Euler–Rayleigh sums for a confined well in five dimensions

(a) A particle in five dimensions is kept in r < 1, with ∂ψ/∂n = −ψ at r = 1. It has H = p² − λv, with ħ = 1 and v = 1/r. Enclose the coupling λ₁ above which it has a negative level. Also bound the next such coupling λ₂ with the same symmetry.
(b) Enclose the coupling λ₁ above which it has a negative level with angular momentum ℓ = 1. The rest is as in (a).
(c) Enclose the coupling λ₁ above which it has a negative level with angular momentum ℓ = 3. The rest is as in (a).

Bounds are rounded outwards (lower ones down, upper ones up). Gaps and percentages come from the rounded numbers as printed.

(a) The lowest state f is radial. Here ∇²f = f″ + 4f′/r, with weight r⁴. The wall sets f′(1) = −f(1). The regular solution of −∇²f = λvf is Σ(−λ)ᵏfₖ, with f₀ = 1, and each rⁿ in vfₖ puts rⁿ⁺²/((n + 2)(n + 5)) into fₖ₊₁. With cₖ = fₖ(1) + fₖ′(1), Σ(−λ)ᵏcₖ is entire of order ½ and equals Π(1 − λ/λⱼ). Newton's identities give sₖ = Σλⱼ⁻ᵏ, and sₖ^(−1/k) < λ₁ < sₖ₋₁/sₖ.

Order 1:
  f₁ = r/4
  c₁ = 1/2
  s₁ = c₁ = 1/2
so λ₁ ≥ 2.

Order 2:
  f₂ = r²/40
  c₂ = 3/40
  s₂ = c₁s₁ − 2c₂ = 1/4 − 3/20 = 1/10
so λ₁ ≥ 3.162 and λ₁ ≤ 5.

Order 3:
  f₃ = r³/720
  c₃ = 1/180
  s₃ = c₁s₂ − c₂s₁ + 3c₃ = 1/20 − 3/80 + 1/60 = 7/240
so λ₁ ≥ 3.248 and λ₁ ≤ 3.429.

Order 4:
  f₄ = r⁴/20160
  c₄ = 1/4032
  s₄ = c₁s₃ − c₂s₂ + c₃s₁ − 4c₄ = 7/480 − 3/400 + 1/360 − 1/1008 = 149/16800
so λ₁ ≥ 3.2585 and λ₁ ≤ 3.2886.

Order 5:
  f₅ = r⁵/806400
  c₅ = 1/134400
  s₅ = c₁s₄ − c₂s₃ + c₃s₂ − c₄s₁ + 5c₅ = 149/33600 − 7/3200 + 1/1800 − 1/8064 + 1/26880 = 73/26880
so λ₁ ≥ 3.26002 and λ₁ ≤ 3.26576.

So 3.26002 ≤ λ₁ ≤ 3.26576, a gap of 0.18% of λ₁ itself. Numerically (uncertified) λ₁ ≈ 3.260306. On the same scale the lower bounds 2.00000, 3.16200, 3.24800, 3.25850 and 3.26002 miss it by 39%, 3.0%, 0.38%, 0.055% and 0.0088%, and the upper bounds 5.00000, 3.42900, 3.28860 and 3.26576 by 53%, 5.2%, 0.87% and 0.17%.

Removing the first term from s₃, which works best, gives λ₂ ≥ (7/240 − 1/3.26576³)^(−1/3) ≥ 12.9, against about 15.5 (uncertified).

(b) Writing ψ = rYf(r), with Y a spherical harmonic, makes f a radial function in 7 dimensions, with ∇²f = f″ + 6f′/r and weight r⁶. The wall sets f′(1) = −2f(1). The regular solution of −∇²f = λvf is Σ(−λ)ᵏfₖ, with f₀ = 1, and each rⁿ in vfₖ puts rⁿ⁺²/((n + 2)(n + 7)) into fₖ₊₁. With cₖ = fₖ(1) + fₖ′(1)/2, Σ(−λ)ᵏcₖ is entire of order ½ and equals Π(1 − λ/λⱼ).

Order 1:
  f₁ = r/6
  c₁ = 1/4
  s₁ = c₁ = 1/4
so λ₁ ≥ 4.

Order 2:
  f₂ = r²/84
  c₂ = 1/42
  s₂ = c₁s₁ − 2c₂ = 1/16 − 1/21 = 5/336
so λ₁ ≥ 8.19 and λ₁ ≤ 16.8.

Order 3:
  f₃ = r³/2016
  c₃ = 5/4032
  s₃ = c₁s₂ − c₂s₁ + 3c₃ = 5/1344 − 1/168 + 5/1344 = 1/672
so λ₁ ≥ 8.75 and λ₁ ≤ 10.

Order 4:
  f₄ = r⁴/72576
  c₄ = 1/24192
  s₄ = c₁s₃ − c₂s₂ + c₃s₁ − 4c₄ = 1/2688 − 5/14112 + 5/16128 − 1/6048 = 55/338688
so λ₁ ≥ 8.858 and λ₁ ≤ 9.164.

Order 5:
  f₅ = r⁵/3628800
  c₅ = 1/1036800
  s₅ = c₁s₄ − c₂s₃ + c₃s₂ − c₄s₁ + 5c₅ = 55/1354752 − 1/28224 + 25/1354752 − 1/96768 + 1/207360 = 23/1270080
so λ₁ ≥ 8.8801 and λ₁ ≤ 8.9674.

So 8.8801 ≤ λ₁ ≤ 8.9674, a gap of 0.98% of λ₁ itself. Numerically (uncertified) λ₁ ≈ 8.88741. On the same scale the lower bounds 4.0000, 8.1900, 8.7500, 8.8580 and 8.8801 miss it by 55%, 7.8%, 1.5%, 0.33% and 0.082%, and the upper bounds 16.8000, 10.0000, 9.1640 and 8.9674 by 89%, 13%, 3.1% and 0.90%.

Removing the first term from s₃, which works best, gives λ₂ ≥ (1/672 − 1/8.9674³)^(−1/3) ≥ 21.4, against about 27.0 (uncertified).

(c) Writing ψ = r³Yf(r), with Y a spherical harmonic, makes f a radial function in 11 dimensions, with ∇²f = f″ + 10f′/r and weight r¹⁰. The wall sets f′(1) = −4f(1). The regular solution of −∇²f = λvf is Σ(−λ)ᵏfₖ, with f₀ = 1, and each rⁿ in vfₖ puts rⁿ⁺²/((n + 2)(n + 11)) into fₖ₊₁. With cₖ = fₖ(1) + fₖ′(1)/4, Σ(−λ)ᵏcₖ is entire of order ½ and equals Π(1 − λ/λⱼ).

Order 1:
  f₁ = r/10
  c₁ = 1/8
  s₁ = c₁ = 1/8
so λ₁ ≥ 8.

Order 2:
  f₂ = r²/220
  c₂ = 3/440
  s₂ = c₁s₁ − 2c₂ = 1/64 − 3/220 = 7/3520
so λ₁ ≥ 22.4 and λ₁ ≤ 62.9.

Order 3:
  f₃ = r³/7920
  c₃ = 7/31680
  s₃ = c₁s₂ − c₂s₁ + 3c₃ = 7/28160 − 3/3520 + 7/10560 = 1/16896
so λ₁ ≥ 25.6 and λ₁ ≤ 33.6.

Order 4:
  f₄ = r⁴/411840
  c₄ = 1/205920
  s₄ = c₁s₃ − c₂s₂ + c₃s₁ − 4c₄ = 1/135168 − 21/1548800 + 7/253440 − 1/51480 = 983/483225600
so λ₁ ≥ 26.47 and λ₁ ≤ 29.1.

Order 5:
  f₅ = r⁵/28828800
  c₅ = 1/12812800
  s₅ = c₁s₄ − c₂s₃ + c₃s₂ − c₄s₁ + 5c₅ = 983/3865804800 − 1/2478080 + 49/111513600 − 1/1647360 + 1/2562560 = 397/5412126720
so λ₁ ≥ 26.72 and λ₁ ≤ 27.74.

So 26.72 ≤ λ₁ ≤ 27.74, a gap of 3.8% of λ₁ itself. Numerically (uncertified) λ₁ ≈ 26.857. On the same scale the lower bounds 8.00, 22.40, 25.60, 26.47 and 26.72 miss it by 70%, 17%, 4.7%, 1.4% and 0.51%, and the upper bounds 62.90, 33.60, 29.10 and 27.74 by 134%, 25%, 8.4% and 3.3%.

Removing the first term from s₃, which works best, gives λ₂ ≥ (1/16896 − 1/27.74³)^(−1/3) ≥ 43.2, against about 57.7 (uncertified).